Classical Heisenberg spins on the rhombohedral lattice of chains, with J₁, J₂, J₃, J₅ and J₆

The infinite rhombohedral lattice of chains consists of the integer points (x, y, z) with x − y ≡ z mod 3, with metric R² = 10x² + 10xy + 10y² + z². Each site has a classical unit vector S in three dimensions, and H = Σ J Sᵢ·Sⱼ, counting each pair once, with couplings labelled by symmetry class.

class | R² | example | pairs per site
1 | 9 | (0,0,0) to (0,0,3) | 1
2 | 11 | (0,0,0) to (1,0,1) | 3
3 | 14 | (0,0,0) to (0,1,2) | 3
5 | 30 | (0,0,0) to (1,1,0) | 3
6 | 35 | (0,0,0) to (0,1,5) | 3

Bound the ground-state energy per site, E₀, for (J₁, J₂, J₃, J₅, J₆) = (4, 1, −1, 2, −1), (3, 1, 2, 1, 3), (3, 3, 3, 2, −2) and (−12, 11, −4, −2, −1).

Decimal bounds are rounded outwards (lower ones down, upper ones up). Gaps come from the printed bounds.

The Luttinger–Tisza method relaxes |S| = 1 on every site to ⟨|S|²⟩ = 1 on average. The energy is then a quadratic form in Fourier modes, so E₀ ≥ min λ(k), where λ is Λ = ½ Σ J e^(ik·r), summed over the separations r. Here k·r = ux + vy + wz.
Λ = J₁ cos 3w + J₂(cos(u+w) + cos(u−v−w) + cos(v−w)) + J₃(cos(u−2w) + cos(u−v+2w) + cos(v+2w)) + J₅(cos(2u−v) + cos(u+v) + cos(u−2v)) + J₆(cos(u−5w) + cos(u−v+5w) + cos(v+5w))

Symmetric points of the zone give:
k₁ = (0°, 0°, 0°): J₁ + 3J₂ + 3J₃ + 3J₅ + 3J₆
k₂ = (180°, 0°, 0°): J₁ − J₂ − J₃ − J₅ − J₆
k₃ = (−60°, 60°, 60°): J₂ + J₆ − J₁ − J₃ − J₅
k₄ = (120°, −120°, 60°): 3J₃ + 3J₅ − J₁ − 3J₂ − 3J₆

For (4, 1, −1, 2, −1), in terms of each class's mean C = ⟨Sᵢ·Sⱼ⟩, the energy per site is E = 4C₁ + 3C₂ − 3C₃ + 6C₅ − 3C₆ ≥ −19. A squared sum of the spins a, b, c, … of a cluster is never negative, and averaging it over the cluster's symmetry images constrains these means. Brackets give the classes of its pairs. Elaborate squares can do better than simple ones, but are listed only where they match the best bound from λ.
On the tetrahedron a (2,−1,0), b (0,0,0), c (1,1,0), d (1,0,1) [ad, bd, cd in class 2; ab, ac, bc in 5], L₁ = ⟨|2a + 2b + 2c + d|²⟩ = 13 + 12C₂ + 24C₅ ≥ 0.
On the straight row a (0,0,−3), b (0,0,0), c (0,0,3) [ab, bc in 1; ac in a further class 7, with R² = 36], ⟨|a + 2b + c|²⟩ = 6 + 8C₁ + 2C₇, so 3 + 4C₁ + C₇ ≥ 0. On a (0,1,−1), b (0,0,0), c (1,1,0), d (−1,2,0), e (0,1,2), f (0,1,5) [ae, ef in 1; ab, ac, ad in 2; be, ce, de in 3; bc, bd, cd in 5; bf, cf, df in 6; af in 7], ⟨|a + 2b + 2c + 2d − 2e − 2f|²⟩ = 21 + 4C₁ + 12C₂ − 24C₃ + 24C₅ − 24C₆ − 4C₇ ≥ 0. Adding these two with weights 4 and 1 cancels C₇ and leaves L₂ = 33 + 20C₁ + 12C₂ − 24C₃ + 24C₅ − 24C₆ ≥ 0. So E + 29/4 = (1/8)L₁ + (1/8)L₂ + (3/2)(1 + C₁) ≥ 0.
In floating point, λ = 7, 3, −5, −1 at the symmetric points. The least found is −29/4, at k = (120°, −15.5°, 60°).
Coplanar spins at azimuth k·r on the site at r, with k = (120°, −15.5°, 60°), all at polar angle 90° (as whenever none is given), have C = (−1, −0.16641, 0.16641, −0.45846, −0.16641) and E ≤ −7.2499. So −29/4 ≤ E₀ ≤ −7.2499. Relative to the size of the upper bound, the gaps were 162% (bonds) and 0.0014% (squares, at the level of rounding). The lower bound used only ⟨|S|²⟩ = 1, so it holds for every mode. The uniform mode has eigenvalue 7, so at magnetization M, E ≥ −29/4 + (57/4)M², and a field h ≥ 57/2, which adds −hM, saturates the spins.

For (3, 1, 2, 1, 3), E = 3C₁ + 3C₂ + 6C₃ + 3C₅ + 9C₆ ≥ −24.
On the tetrahedron a (0,0,0), b (1,0,1), c (0,1,2), d (0,0,3) [ad in 1; ab, bc, cd in 2; ac, bd in 3], ⟨|a + b + c + d|²⟩ = 4 + 2C₁ + 6C₂ + 4C₃, so L₃ = 2 + C₁ + 3C₂ + 2C₃ ≥ 0.
On the tetrahedron a (0,0,0), b (1,1,0), c (1,0,1), d (0,1,2) [ac, bc, cd in 2; ad, bd in 3; ab in 5], L₄ = ⟨|a + b + c + 2d|²⟩ = 7 + 8C₂ + 8C₃ + 2C₅ ≥ 0.
On a (0,0,0), b (1,1,0), c (−1,2,0), d (0,1,2), e (0,1,5) [de in 1; ad, bd, cd in 3; ab, ac, bc in 5; ae, be, ce in 6], ⟨|a + b + c + d + 2e|²⟩ = 8 + 4C₁ + 6C₃ + 6C₅ + 12C₆, so L₅ = 4 + 2C₁ + 3C₃ + 3C₅ + 6C₆ ≥ 0. So E + 39/4 = (3/5)L₃ + (3/20)L₄ + (6/5)L₅ + (9/10)(1 − C₅) + (9/5)(1 + C₆) ≥ 0.
Here λ = 24, −4, −2, −6 at the symmetric points. The least found is −9.5554, at k = (−120°, 120°, 14.4°). A grid of N steps along each reciprocal period misses at most B(2π/N)²/8, where B sums bounds on Λ's second derivatives in those phases. With B = 73, the grids N = 8, 64, 8192 (refined only where needed, in interval arithmetic) have the least λ = −9.1213, −9.5386, −9.5554, and so prove E₀ ≥ −14.8, −9.627, −9.5555.
Coplanar spins with k = (−120°, 120°, 14.4°) have C = (0.72897, −0.26892, −0.85536, 1, −0.97815) and E ≤ −9.5553. So −9.5555 ≤ E₀ ≤ −9.5553. The gaps were 151% (bonds), 2.0% (squares) and 0.0021% (Luttinger–Tisza, all from the grid and rounding).

For (3, 3, 3, 2, −2), E = 3C₁ + 9C₂ + 9C₃ + 6C₅ − 6C₆ ≥ −33.
On a (0,1,−1), b (0,0,0), c (1,1,0), d (1,0,1), e (0,1,2) [ae in 1; ab, ac, bd, cd, de in 2; ad, be, ce in 3; bc in 5], L₆ = ⟨|a + b + c + d + e|²⟩ = 5 + 2C₁ + 10C₂ + 6C₃ + 2C₅ ≥ 0.
On the sites of L₅, L₇ = ⟨|a + b + c + d − e|²⟩ = 5 − 2C₁ + 6C₃ + 6C₅ − 6C₆ ≥ 0.
On a (1,0,−2), b (2,−1,0), c (0,0,0), d (1,1,0), e (1,0,1) [ae in 1; be, ce, de in 2; ab, ac, ad in 3; bc, bd, cd in 5], ⟨|2a + b + c + d + e|²⟩ = 8 + 4C₁ + 6C₂ + 12C₃ + 6C₅, so L₈ = 4 + 2C₁ + 3C₂ + 6C₃ + 3C₅ ≥ 0.
On the tetrahedron a (0,0,0), b (1,1,0), c (−1,2,0), d (0,1,5) [ab, ac, bc in 5; ad, bd, cd in 6], L₉ = ⟨|a + b + c − 2d|²⟩ = 7 + 6C₅ − 12C₆ ≥ 0. So E + 218/21 = (8/7)L₃ + (5/14)L₆ + (2/21)L₇ + (2/3)L₈ + (19/42)L₉ ≥ 0.
Here λ = 21, −3, −7, 9 at the symmetric points. The least found is −9.1827, at k = (197.6°, 35.3°, 42.8°). With B = 90, the grids N = 8, 64, 8192 have the least λ = −8.8995, −9.1783, −9.18266, and so prove E₀ ≥ −15.9, −9.29, −9.1827, in 0.2 s.
Coplanar spins with k = (−162.4°, 35.3°, 42.8°) have C = (−0.621148, 0.001693, −0.421457, −0.068342, 0.521881) and E ≤ −9.1826. So −9.1827 ≤ E₀ ≤ −9.1826. The gaps were 259% (bonds), 13% (squares) and 0.0011% (Luttinger–Tisza, all from the grid and rounding).

For (−12, 11, −4, −2, −1), E = −12C₁ + 33C₂ − 12C₃ − 6C₅ − 3C₆ ≥ −66.
On (0,0,0), (1,0,1), (0,1,2) [ab, bc in 2; ac in 3], ⟨|a + 2b + c|²⟩ = 6 + 8C₂ + 2C₃, so L₁₀ = 3 + 4C₂ + C₃ ≥ 0.
On the tetrahedron a (1,0,−2), b (0,0,0), c (1,1,0), d (1,0,1) [ad in 1; bd, cd in 2; ab, ac in 3; bc in 5], L₁₁ = ⟨|b + c + 2d − a|²⟩ = 7 − 4C₁ + 8C₂ − 4C₃ + 2C₅ ≥ 0.
On the tetrahedron a (0,0,0), b (1,1,0), c (0,1,2), d (0,1,5) [cd in 1; ac, bc in 3; ab in 5; ad, bd in 6], L₁₂ = ⟨|c + 2d − a − b|²⟩ = 7 + 4C₁ − 4C₃ + 2C₅ − 8C₆ ≥ 0. So E + 873/20 = (9/5)L₁₀ + (129/40)L₁₁ + (9/40)L₁₂ + (129/10)(1 − C₅) + (6/5)(1 − C₆) ≥ 0.
Here λ = 0, −16, 28, −36 at the symmetric points. The least found is −43.3327, at k = (120°, −120°, 27.2°). With B = 132, the grids N = 8, 64, 8192 have the least λ = −39.9411, −43.3141, −43.3327, and so prove E₀ ≥ −50.2, −43.48, −43.3328.
Coplanar spins with k = (120°, −120°, 27.2°) have C = (0.14608, −0.84057, 0.41310, 1, 0.96126) and E ≤ −43.3327. So −43.3328 ≤ E₀ ≤ −43.3327. The gaps were 52% (bonds), 0.73% (squares) and 0.00023% (Luttinger–Tisza, all from the grid and rounding).